Two strictly correlated electrons in an exponential cloud with a Gaussian core

In continuous three-dimensional space, two electrons have a density ρ that is the sum of a part ∝ exp(−r²), holding 0.5, and a part ∝ exp(−2r/3), holding 1.5. Pairs at distance d repel with w = 1/d. V is the least mean repulsion of any plan, a joint distribution of the two positions with density ρ.

Bounds on the repulsion are rounded outwards (lower ones down, upper ones up). Gaps come from the printed numbers.

The distance is at most r₁ + r₂, with equality on opposite sides of the centre. Its mean is therefore at most ∫rρ ≈ 0.5·1.128 + 1.5·4.5 = 7.314, and as w is falling and convex, V ≥ w(∫rρ) ≥ 0.136. Placing the second electron at −r₁ gives V ≤ ∫ρ/(4r) ≤ 0.267. Convexity also makes it best to match small radii with large ones, since swapping partners brings two distances closer together whenever one pair has both larger radii. With N(r) the mean number within r, the optimal plan has N(r₁) = t and N(r₂) = 2 − t, for t uniform in (0, 1). The two radii meet at r = 3.06.

To bound its energy, cut t into K equal slices. Since w is convex, a pair's mean repulsion in a slice is at least w at its mean distance (Jensen), and at most the chord of w there, drawn across all distances that the positions' ranges allow (w at the least, if they are unbounded). For K = 5, with the chords from unrounded radii:
t | inner radius | outer radius | mean distance | repulsion ≥ | ≤
0 to 0.2 | 0 to 0.886 | 7.35 to ∞ | 0.6305 + 9.428 | 0.0994 | 0.1361
0.2 to 0.4 | 0.886 to 1.27 | 5.72 to 7.35 | 1.076 + 6.457 | 0.1327 | 0.1351
0.4 to 0.6 | 1.27 to 1.70 | 4.66 to 5.72 | 1.474 + 5.163 | 0.1506 | 0.1526
0.6 to 0.8 | 1.70 to 2.33 | 3.81 to 4.66 | 2.00 + 4.22 | 0.1607 | 0.1630
0.8 to 1 | 2.33 to 3.06 | 3.06 to 3.81 | 2.6899 + 3.4297 | 0.1634 | 0.1659

Averaging over the slices, with the last upper bound standing for V in gap/V:
K | V ≥ | V ≤ | gap/V | time
1 | 0.136 | 0.328 | 135% | <0.01 s
2 | 0.139 | 0.185 | 32% | <0.01 s
5 | 0.14136 | 0.15054 | 6.5% | 0.01 s
20 | 0.14190 | 0.14297 | 0.75% | 0.04 s
100 | 0.141981 | 0.142092 | 0.078% | 0.2 s
500 | 0.1419891 | 0.1420028 | 0.0096% | 0.8 s

The dual certificate is the Kantorovich potential u, with u′(r) = w′(r + f), where f is the partner's radius, and u(∞) = 0. Then u(r₁) + u(r₂) − w(d) is greatest on the plan, where it equals 0.282, so V = ∫ρu − 0.282. Uncertified values:
r | N(r) | f | w(r + f) | u(r) | u(f)
0.29 | 0.010 | 13.32 | 0.073 | 0.281 | 0.074
0.51 | 0.050 | 10.2 | 0.093 | 0.280 | 0.095
0.78 | 0.149 | 7.99 | 0.114 | 0.277 | 0.119
1.1 | 0.313 | 6.32 | 0.135 | 0.272 | 0.145
1.4 | 0.468 | 5.32 | 0.149 | 0.266 | 0.165
1.7 | 0.598 | 4.67 | 0.157 | 0.259 | 0.181
2.2 | 0.764 | 3.96 | 0.162 | 0.246 | 0.199
2.7 | 0.903 | 3.42 | 0.163 | 0.232 | 0.213
3.2 | 1.039 | 2.91 | 0.164 | 0.219 | 0.227
4.2 | 1.296 | 2.00 | 0.161 | 0.192 | 0.251
5.7 | 1.597 | 1.27 | 0.143 | 0.157 | 0.268
8 | 1.851 | 0.779 | 0.114 | 0.119 | 0.277